Testing seven moments of four fermion modes

The c are fermion operators, and n = c†c. Does any state have these means?
  (a) ⟨n₁⟩ = 0.88, ⟨n₃⟩ = 0.52, ⟨n₁n₂⟩ = 0.06, ⟨n₁n₃⟩ = 0.16, ⟨n₃n₄⟩ = 0.2, ⟨n₃c†₁c₄⟩ = 0.3, ⟨c†₁c†₄c₃c₂⟩ = 0.34
  (b) ⟨n₁⟩ = 0.1, ⟨n₃⟩ = 0.5, ⟨n₁n₂⟩ = 0, ⟨n₁n₃⟩ = 0, ⟨n₃n₄⟩ = 0.4, ⟨n₃c†₁c₄⟩ = 0.2, ⟨c†₁c†₄c₃c₂⟩ = −0.1
  (c) ⟨n₁⟩ = 0.84, ⟨n₃⟩ = 0.32, ⟨n₁n₂⟩ = 0.64, ⟨n₁n₃⟩ = 0.16, ⟨n₃n₄⟩ = 0.16, ⟨n₃c†₁c₄⟩ = −0.16, ⟨c†₁c†₄c₃c₂⟩ = 0.1
  (d) ⟨n₁⟩ = 0.98, ⟨n₃⟩ = 0.9, ⟨n₁n₂⟩ = 0.34, ⟨n₁n₃⟩ = 0.44, ⟨n₃n₄⟩ = 0.26, ⟨n₃c†₁c₄⟩ = 0.42, ⟨c†₁c†₄c₃c₂⟩ = 0.5

(a) For A = x₁·c†₁c₃ + x₂·c†₂c₁ + x₃·c†₄c₃ with real x, every state has ⟨A†A⟩ = xᵀMx ≥ 0 (the G condition). Here Mᵢⱼ is the real part of ⟨Oᵢ†Oⱼ⟩, for the operators O in A. The given means are real, so the adjoint of each operator has the same mean:
  M₁₁ = ⟨n₃⟩ − ⟨n₁n₃⟩; M₁₂ = 0; M₁₃ = −⟨n₃c†₁c₄⟩
  M₂₂ = ⟨n₁⟩ − ⟨n₁n₂⟩; M₂₃ = ⟨c†₁c†₄c₃c₂⟩
  M₃₃ = ⟨n₃⟩ − ⟨n₃n₄⟩
With the given numbers, M = [[0.36, 0, −0.3], [0, 0.82, 0.34], [−0.3, 0.34, 0.32]]. No principal 2 × 2 minor is negative. Completing squares,
  50xᵀMx = (1/2)(6x₁ − 5x₃)² + (1/14)(34x₂ + 7x₃)² − (291/7)x₂².

The squared forms are independent, so a negative coefficient makes xᵀMx negative for some x, and no state has these means. For example, A = c†₁c₃ − c†₂c₁ + 2c†₄c₃ demands ⟨n₁⟩ + 5⟨n₃⟩ − ⟨n₁n₂⟩ − ⟨n₁n₃⟩ − 4⟨n₃n₄⟩ − 4⟨n₃c†₁c₄⟩ − 4⟨c†₁c†₄c₃c₂⟩ ≥ 0, but 0.88 + 5·0.52 − 0.06 − 0.16 − 4·0.2 − 4·0.3 − 4·0.34 = −0.1.

(b) With the given numbers, M = [[0.5, 0, −0.2], [0, 0.1, −0.1], [−0.2, −0.1, 0.1]]. Completing squares,
  10xᵀMx = (x₂ − x₃)² + (1/5)(5x₁ − 2x₃)² − (4/5)x₃².

No state has these means: A = c†₁c₃ + c†₂c₁ + 2c†₄c₃ demands ⟨n₁⟩ + 5⟨n₃⟩ − ⟨n₁n₂⟩ − ⟨n₁n₃⟩ − 4⟨n₃n₄⟩ − 4⟨n₃c†₁c₄⟩ + 4⟨c†₁c†₄c₃c₂⟩ ≥ 0, but 0.1 + 5·0.5 − 4·0.4 − 4·0.2 + 4·(−0.1) = −0.2.

(c) With the given numbers, M = [[0.16, 0, 0.16], [0, 0.2, 0.1], [0.16, 0.1, 0.16]]. Completing squares,
  50xᵀMx = 8(x₁ + x₃)² + (5/2)(2x₂ + x₃)² − (5/2)x₃².

No state has these means: A = c†₁c₃ + c†₂c₁ − 2c†₄c₃ demands ⟨n₁⟩ + 5⟨n₃⟩ − ⟨n₁n₂⟩ − ⟨n₁n₃⟩ − 4⟨n₃n₄⟩ + 4⟨n₃c†₁c₄⟩ − 4⟨c†₁c†₄c₃c₂⟩ ≥ 0, but 0.84 + 5·0.32 − 0.64 − 0.16 − 4·0.16 + 4·(−0.16) − 4·0.1 = −0.04.

(d) With the given numbers, M = [[0.46, 0, −0.42], [0, 0.64, 0.5], [−0.42, 0.5, 0.64]]. Completing squares,
  50xᵀMx = (1/23)(23x₁ − 21x₃)² + (1/32)(32x₂ + 25x₃)² − (4935/736)x₃².

No state has these means: A = c†₁c₃ − c†₂c₁ + c†₄c₃ demands ⟨n₁⟩ + 2⟨n₃⟩ − ⟨n₁n₂⟩ − ⟨n₁n₃⟩ − ⟨n₃n₄⟩ − 2⟨n₃c†₁c₄⟩ − 2⟨c†₁c†₄c₃c₂⟩ ≥ 0, but 0.98 + 2·0.9 − 0.34 − 0.44 − 0.26 − 2·0.42 − 2·0.5 = −0.1.